Effective mass along ∇z from the ground state's density, in a hexagonal lattice with space group P6cc

In the infinite continuum, H = −∇² + (∇²√ρ)/√ρ has ground state √ρ, where

ρ = 1 + 0.5 C₁ − 0.15 C₂
C₁ = sin 2z
C₂ = [cos(3x − 2y) − cos(3x − y) − cos(2x − 3y) + cos(2x + y) + cos(x − 3y) − cos(x + 2y)] sin z

The coordinates are the phases of the reciprocal basis vectors, in which ∇² = ∂x² + ∂x∂y + ∂y² + 1.5∂z². For small k along ∇z the lowest band is φ|k|². Bound φ = m/m*, which is also a mean-field condensate's superfluid fraction at this density.

Bounds and percentage ranges are rounded outwards (lower limits down, upper ones up). Percentages come from the printed numbers.

For periodic u, the state √ρ exp(iκ(z + u)) has energy κ²J, where J = ⟨ρ|∇(z + u)|²⟩ is a mean over the cell. The best u is exact to order κ², so φ = min J/1.5. Subdividing the cell proves 0.05 ≤ ρ ≤ 1.95, so φ ≥ 0.05. By Cauchy–Schwarz, any conserved current also gives a lower bound. A uniform one gives φ ≥ 1/⟨1/ρ⟩ ≥ 0.77, and straight streamlines (Leggett) the mean of each line's harmonic mean, φ ≥ 0.79. At fixed z, ρ averages to 1 + 0.5 sin 2z, so the best u(z) gives the harmonic mean of that, φ ≤ 0.87.

Any u has a residual r = ∇·ρ∇(z + u), and correcting it would lower J by exactly ⟨r (−∇·ρ∇)⁻¹ r⟩. Replacing ρ there by its extremes puts the minimum between J − R/0.05 and J − R/1.95, where R = ⟨r (−∇²)⁻¹ r⟩. These 15 waves are needed, with −∇²f = tf:

wave | t | mean square
f₁ = cos 2z | 6 | 1/2
f₂ = [cos(3x − 2y) − cos(3x − y) − cos(2x − 3y) + cos(2x + y) + cos(x − 3y) − cos(x + 2y)] cos z | 8.5 | 3/2
f₃ = sin 2z | 6 | 1/2
f₄ = [cos x + cos y + cos(x − y)] sin 2z | 7 | 3/4
f₅ = [cos(3x − 2y) − cos(3x − y) − cos(2x − 3y) + cos(2x + y) + cos(x − 3y) − cos(x + 2y)] sin z | 8.5 | 3/2
f₆ = [cos(2x − y) + cos(x − 2y) + cos(x + y)] sin 2z | 9 | 3/4
f₇ = [cos(3x − 2y) + cos(3x − y) + cos(2x − 3y) + cos(2x + y) + cos(x − 3y) + cos(x + 2y)] sin 2z | 13 | 3/2
f₈ = [cos(4x − 2y) + cos(2x − 4y) + cos(2x + 2y)] sin 2z | 18 | 3/4
f₉ = [cos(3x − 2y) − cos(3x − y) − cos(2x − 3y) + cos(2x + y) + cos(x − 3y) − cos(x + 2y)] sin 3z | 20.5 | 3/2
f₁₀ = [cos 4x + cos 4y + cos(4x − 4y)] sin 2z | 22 | 3/4
f₁₁ = sin 4z | 24 | 1/2
f₁₂ = [cos(5x − 4y) + cos(5x − y) + cos(4x − 5y) + cos(4x + y) + cos(x − 5y) + cos(x + 4y)] sin 2z | 27 | 3/2
f₁₃ = [cos 5x + cos 5y + cos(5x − 5y)] sin 2z | 31 | 3/4
f₁₄ = [cos(6x − 3y) + cos(3x − 6y) + cos(3x + 3y)] sin 2z | 33 | 3/4
f₁₅ = [cos(6x − 4y) + cos(6x − 2y) + cos(4x − 6y) + cos(4x + 2y) + cos(2x − 6y) + cos(2x + 4y)] sin 2z | 34 | 3/2

∇z·∇C₁ = 3 f₁ and ∇z·∇C₂ = 1.5 f₂. So u = 0 has r = 1.5 f₁ − 0.225 f₂ and R = 1.5²×(1/2)/6 + 0.225²×(3/2)/8.5 ≈ 0.19643, giving −1.62 ≤ φ ≤ 0.94, which gains nothing from below. Next vary u in f₁ and f₂.

−∇·(C₁∇f₁) = 6 f₁₁
−∇·(C₂∇f₁) = −(3/2) f₅ + (9/2) f₉
−∇·(C₁∇f₂) = (11/4) f₅ + (23/4) f₉
−∇·(C₂∇f₂) = (9/2) f₃ − (7/4) f₄ − (9/4) f₆ + (13/4) f₇ − (9/2) f₈ − (11/2) f₁₀ + (27/4) f₁₂ − (31/4) f₁₃ − (33/4) f₁₄ + (17/4) f₁₅

With coefficients c₁ and c₂, J = 1.5 − 1.5 c₁ + 0.675 c₂ + 3 c₁² + 12.75 c₂². Near its minimum, u = 0.25 f₁ − 0.03 f₂ has J ≈ 1.304 and
r = 0.03 f₂ − 0.02025 f₃ + 0.007875 f₄ − 0.015 f₅ + 0.010125 f₆ − 0.014625 f₇ + 0.02025 f₈ + 0.255 f₉ + 0.02475 f₁₀ − 0.75 f₁₁ − 0.030375 f₁₂ + 0.034875 f₁₃ + 0.037125 f₁₄ − 0.019125 f₁₅.
Then R ≈ 0.0169 (its largest parts being 69% from f₁₁, 28% from f₉ and 0.94% from f₂), so 0.64 ≤ φ ≤ 0.87. The best u has the symmetry of ∇z·∇ρ, and all such waves up to a cutoff give:

symmetrized waves in u | J/1.5 ≤ | φ ≥ | φ ≤ | width/(1 − φ) | time
10 with t ≤ 8.5 | 0.87 | 0.65 | 0.87 | 151% | 1 ms
24 with t ≤ 16 | 0.87 | 0.65 | 0.87 | 151% | 1 ms
55 with t ≤ 28 | 0.857 | 0.826 | 0.857 | 21% | 1 ms
123 with t ≤ 51 | 0.856 | 0.838 | 0.856 | 12% | 7 ms
275 with t ≤ 87 | 0.8547 | 0.8520 | 0.8546 | 1.8% | 19 ms
453 with t ≤ 122.5 | 0.8546 | 0.8533 | 0.8545 | 0.82% | 28 ms

So 1.1702 ≤ m*/m ≤ 1.1720. The table's percentages take 1 − φ as 0.1455. Second order in ρ − 1 gives 1 − 0.19643/1.5, which is provably too high, by 9.9% to 11% of 1 − φ. Along ∇x, φ lies in [0.982, 0.985], so that direction is lighter.

Changing the modulation gives:

ρ | second order | certified φ
1 + 0.25 C₁ − 0.075 C₂ | 0.967 | [0.966, 0.967]
1 − 0.15 C₂ | 0.994 | [0.993, 0.994]
1 + 0.5 C₁ | 0.875 | [0.866, 0.867]